Free energy of the spin-½ Heisenberg antiferromagnet on the quartz net with two types of bond at T = 8

The infinite quartz net has sites A, B and C in each cell (x,y,z). With a bare letter meaning cell 0, the bonds of type 1 are the translates of A–B, A–B(−1,0,0), A–C(−1,0,−1) and A–C(0,−1,−1); those of type 2 are the translates of B–C and B–C(0,−1,0). Each site has Pauli matrices σ = (X, Y, Z), and H is the sum of σᵢ·σⱼ over bonds of type 1 and 2 σᵢ·σⱼ over bonds of type 2. Bound f = −T ln tr e^(−H/T) per site.

Bounds are rounded outwards (lower ones down, upper ones up). Gaps and their scale Δ come from the printed numbers, and Δ is rounded up.

Cover the lattice with copies of a tile of N sites. The product of their Gibbs states gives Nf ≤ −T ln tr e^(−H_tile/T) + ⟨cut bonds⟩ (Gibbs–Bogoliubov). For a lower bound, put bonds related by H's symmetries in one class, and divide each coupling in the tile by the share of its class that the tiles keep. H is then the mean of that tiling's symmetric images, and as f is concave in H, Nf is at least the scaled tile's free energy.

The tile 1 = A, 2 = B, 3 = C has these levels.
total spin 1/2: −3 − 2√3, −3 + 2√3
total spin 3/2: 3
The trace is 2e^(0.8080) + 2e^(−0.058) + 4e^(−3/8) ≈ 9.1233, and the cut bonds average zero, so f ≤ −5.8955. Scaling 1–2 by 4 and 2–3 by 2 makes the trace 2e^(2) + 2 + 4e^(−1) ≈ 18.2496, so f ≥ −7.7444.

The tile 1 = C(0,−1,0), 2 = A, 3 = B, 4 = C, 5 = A(0,1,0), 6 = B(0,1,0), repeated by (1,0,0), (0,2,0) and (0,0,1), has these levels.
total spin 0: −13.373, −9.960, −5.141, 0.575, 3.899
total spin 1: −14.130, −8.975, −7.345, −2.969, −2.470, 0.091, 2.614, 3.615, 5.568
total spin 2: −4√3, 2 − 2√3, 4, 2 + 2√3, 4√3
total spin 3: 8
With them unrounded, the trace is 3e^(1.77) + e^(1.67) + e^(1.25) + 3e^(1.12) + 3e^(0.92) + … ≈ 91.61, so f ≤ −6.0233. Scaling 1–3, 3–4, 4–6 by 4/3 and 2–3, 5–6 by 4 makes the trace 3e^(3.67) + e^(3.26) + e^(2.51) + 3e^(1.90) + e^(1.79) + … ≈ 250.16, so f ≥ −7.3629.

These are the bounds from the tiles found to keep the most squared coupling, with times that leave out that search.
N | bonds kept | f ≥ | f ≤ | time
3 | 2 of 6 | −7.7444 | −5.8955 | 0.02 s
6 | 5 of 12 | −7.3629 | −6.0233 | 0.02 s
9 | 8 of 18 | −7.2969 | −6.0662 | 0.08 s
12 | 14 of 24 | −6.7831 | −6.0855 | 2 s

Now order the sites by z, then y, then x, then letter. Give each a shield, a few earlier sites, and let h be its bonds to earlier sites. By strong subadditivity, f is at least the mean over sites of ⟨h⟩ − T[S(site and shield) − S(shield)]. Each term alone is at least −T ln λmax(R), where R is e^(−h/T) traced over the site.
A has the earlier neighbours B(−1,0,0), C(−1,0,−1), C(0,−1,−1), and R has eigenvalues 2.051 (×4), 2.260 (×4). Its shield then grows by C(0,−1,0), C(0,0,−1), C(1,−1,−1).
B has the earlier neighbours A, C(0,−1,0), and R has eigenvalues 2.061, 2.354 (×3). Its shield then grows by C(0,0,−1), C(1,−1,−1), C(1,−1,0), C(1,0,−1).
C has the earlier neighbour B, and R = 2.227. Its shield then grows by C(1,−1,0), C(0,1,−1), C(−1,1,−1), C(0,0,−1), C(1,0,−1).
So −(8/3) ln(2.260 × 2.354 × 2.227) gives f ≥ −6.60. The Markov entropy decomposition instead minimizes that mean over density matrices that agree wherever their images under H's symmetries overlap, with shields grown to k sites. Its gap to the best tiling's f ≤ −6.0855 is given relative to Δ = 0.838, the most that the best lower bound lets f lie below −T ln 2.
k | unknown averages | f ≥ | gap/Δ | time
1 | 10 | −6.5753 | 58% | 0.1 s
2 | 11 | −6.5036 | 50% | 0.1 s
3 | 23 | −6.4784 | 47% | 0.2 s
4 | 78 | −6.3948 | 37% | 0.3 s
5 | 285 | −6.3852 | 36% | 1 s
6 | 1047 | −6.3828 | 35% | 11 s

These are some uncertified averages in the density matrices that attain those bounds, with a dash where none of them holds the sites.
average | k = 1 | k = 2 | k = 6
⟨XX⟩ on A, B | −0.224 | −0.194 | −0.136
⟨XX⟩ on B, C | −0.303 | −0.300 | −0.299
⟨ZZ⟩ on B(−1,0,0), C(−1,0,−1) | 0.333 | 0.264 | 0.019
⟨ZZ⟩ on B(−1,0,0), C(0,−1,−1) | 0.333 | 0.264 | 0.017
⟨ZZ⟩ on C(−1,0,−1), C(0,−1,−1) | 0.333 | 0.065 | 0.021
⟨ZZ⟩ on A, C(0,−1,0) | 0.315 | 0.298 | 0.035
⟨ZZ⟩ on B, C(1,−1,0) | – | −0.160 | −0.024

For comparison, the high-temperature series −T ln 2 − 6T⁻¹ − (20/3)T⁻² + 27T⁻³ is no bound. It is set beside the bounds on f here.
T | k = 4 ≥ | tiles ≤ | series
32 | −22.376 | −22.309 | −22.374
16 | −11.492 | −11.354 | −11.485
8 | −6.395 | −6.085 | −6.347
4 | −4.564 | −3.800 | −4.267
2 | −4.536 | −3.013 | −2.678